Is there a gap in a qubit chain with the moves 0001 ↔ 0110, 0011 ↔ 0100 and 1001 ↔ 1110?

Each site of an infinite chain has the states |0⟩, |1⟩, and H = Σhᵢ, where hᵢ acts on 4 consecutive sites as P₁ + P₂ + P₃, with orthogonal projectors on
P₁: 3|0001⟩ − |0110⟩
P₂: 3|0011⟩ − |0100⟩
P₃: |1001⟩ − |1110⟩
Bound Δ, the infimum of the positive spectrum over all finite defects and domain walls between zero-energy states.

All bounds are rounded outwards (lower ones down, upper ones up).

Up to period 3, the repeating patterns on which no term acts are 0, 1 and 01.

On 5 sites, h₁+h₂ splits the strings on which it acts into connected classes:
00001 00110 01000: [[9,−3,0], [−3,10,−3], [0,−3,1]]/10, eigenvalues 0, 7/10, 13/10
00010 01100 (and 3 more with this spectrum): [[9,−3], [−3,1]]/10, eigenvalues 0, 1
00011 00100 01101: [[18,−3,−3], [−3,1,0], [−3,0,1]]/10, eigenvalues 0, 1/10, 19/10
00111 01001 01110: [[9,−3,0], [−3,6,−5], [0,−5,5]]/10, characteristic polynomial x(20x² − 40x + 19), eigenvalues 0, (10 − √5)/10, (10 + √5)/10
10011 10100 11101: [[14,−3,−5], [−3,1,0], [−5,0,5]]/10, characteristic polynomial x(20x² − 40x + 11), eigenvalues 0, (10 − 3√5)/10, (10 + 3√5)/10

On 7 sites, h₁+h₂+h₃+h₄ has these lowest classes:
0000011 0000100 0001101 0010001 0010110 0011000 0100000 0110101: [[18,−3,−3,0,0,0,0,0], [−3,10,0,0,0,−3,0,0], [−3,0,19,−3,0,0,0,−3], [0,0,−3,10,−3,0,0,0], [0,0,0,−3,1,0,0,0], [0,−3,0,0,0,10,−3,0], [0,0,0,0,0,−3,1,0], [0,0,−3,0,0,0,0,1]]/10, eigenvalues 0, 0.000946, 0.0524, 0.707, 1, …
0000101 0011001 0011110 0100001 0100110 0101000 0111010: [[9,−3,0,0,0,0,0], [−3,15,−5,−3,0,0,0], [0,−5,14,0,−3,0,0], [0,−3,0,10,−3,0,0], [0,0,−3,−3,16,−3,−5], [0,0,0,0,−3,1,0], [0,0,0,0,−5,0,5]]/10, eigenvalues 0.00100, 0.318, 0.603, 0.910, …
the 12 strings connected to 0000111: eigenvalues 0.000435, 0.0392, 0.0723, 0.338, …
1000111 1001001 1001110 1010010 1011011 1011100 1110001 1110110: [[18,−3,0,0,−3,0,0,0], [−3,11,−5,0,0,0,−5,0], [0,−5,19,−3,0,0,0,−5], [0,0,−3,6,0,−5,0,0], [−3,0,0,0,1,0,0,0], [0,0,0,−5,0,5,0,0], [0,−5,0,0,0,0,14,−3], [0,0,−5,0,0,0,−3,6]]/10, eigenvalues 0.00360, 0.0455, 0.235, 0.785, …

Lower bounds. Let εₘ be the least nonzero level of m consecutive terms with open ends. Terms more than 3 apart commute, so their products are ≥ 0, and ‖h‖ ≤ 1. Squaring the block and adding its translates, as Knabe did, then gives Δ ≥ (mεₘ − 3²)/(m − 3), which no length below makes positive. A semidefinite program also looks for a γ for which H² − γH splits into positive m-term pieces and positive distant products, so Δ ≥ γ.
m | largest matrix | εₘ ≥ | in the class of | unknowns in the program | γ | seconds
4 | 12 | 0.000434 | 0000111 | 75 | fails (≈ −1.0) | 0.1
5 | 20 | 0.000119 | 00000010 | 343 | fails (≈ −0.70) | 0.2
6 | 36 | 0.000105 | 100000011 | – | not run | 0.05
7 | 72 | 0.000104 | 1000000001 | – | not run | 0.1
8 | 135 | 0.000104 | 11000000001 | – | not run | 0.3

Upper bounds. H maps a finite defect in such patterns only to other shapes and positions of it, and any positive level among these is at least Δ (z is the Bloch phase per step, tried at ±1). A search of hundreds of defects for low levels gave these examples:
- …1010 0 111… and …0101 110 111… form a closed class, which travels in steps of 2. On it 10H = [[15−3z−3z⁻¹,−5], [−5,5]]. At z = 1 the lowest level is (7 − √29)/10 ≤ 0.1615.
- …111 0 0101… only hops, in steps of 2. On it 2H = 2 − z − z⁻¹. Its rank is 0 at z = 1 but 1 at z = −1. So a band rises continuously from zero, as about 2.0 times the squared change in wave number.

Hence Δ = 0, and no block of any length could give a positive bound.